The lowest ¹Pᵉ level of Mo³⁸⁺, by a homotopy in the repulsion

Mo³⁸⁺ has four electrons around a clamped point nucleus of charge Z = 42. In the continuum, H = Σᵢ(pᵢ²/2 − 42/rᵢ) + Σᵢ<ⱼ 1/rᵢⱼ hartree. The sector ¹Pᵉ has spin 0, L = 1 and even parity, with multiplets at E₁ ≤ E₂ ≤ …. Enclose E₁, starting from the fact that E₃ and the levels below it are at least what they would be without repulsion.

Bounds on energies are rounded outwards (lower ones down, upper ones up). Gaps and distances come from the printed numbers.

In lengths 1/Z, H/Z² = H₀ + λV, where H₀ is hydrogenic, V is the repulsion and λ = 1/Z. As V ≥ 0, each level eₖ(λ) rises with λ, so a lower bound proved at one λ holds at all larger ones. Near λ = 0:
k | configuration | eₖ(0) | slope
1 | 1s²2p3p | −85/72 ≥ −1.18056 | 1.3878
2 | 1s²2p4p | −37/32 ≥ −1.15625 | 1.2659
3 | 1s²2p5p | −229/200 ≥ −1.14500 | 1.2060

Temple's inequality needs a lower bound on e₂ above the trial energy. To first order, e₁ passes e₂(0) at Z = 1.3878/0.02431 = 57.1. So we start higher, from ρ = e₃(0), and raise λ, if there's room, until the level beneath has nearly reached ρ. The Lehmann–Goerisch method, in ball arithmetic, then bounds all levels under ρ from below, and the best bound so far on the top one is the next ρ. The trial functions are sums of Gaussians exp(−Σ aᵢⱼ rᵢ·rⱼ) times one component of u × v, with u and v linear in the rᵢ, projected on ¹Pᵉ.

1. λ = 0.00761, with ρ = −1.14500 ≤ e₃. First order would put e₂ at −1.1466. With 280 Gaussians (350 s) the Ritz values are −1.17004 and −1.14665, and the lower bounds −1.17009 and −1.14762. The top Ritz value is 0.00165 below ρ, and the new bound on e₂ is 0.00097 below that.

So E₂ ≥ −1.14762Z² for every Z ≤ 131. The chain has kept 77% of the distance from e₂(0) to e₃(0). With this ρ, one vector of 240 Gaussians, reoptimized for each Z, gives the following, where gaps are relative to the upper bound's rise above e₁(0).
Z | e₁ ≤ | distance below ρ | e₁ ≥ | gap
42 (Mo³⁸⁺) | −1.148013 | 0.000393 | −1.148846 | 2.6%
43 (Tc³⁹⁺) | −1.148759 | 0.001139 | −1.149047 | 0.91%
44 (Ru⁴⁰⁺) | −1.149471 | 0.001851 | −1.149646 | 0.56%
46 (Pd⁴²⁺) | −1.150803 | 0.003183 | −1.150904 | 0.34%

For Z = 42, multiplying by 1764 gives −2026.57 ≤ E₁ ≤ −2025.09 and E₂ − E₁ ≥ 0.69. The bare e₂(0) would have been 0.0082 too low. No such chain can start above H₀'s continuum, which is no higher than −9/8 in this sector. To first order e₁ gets there at Z = 25.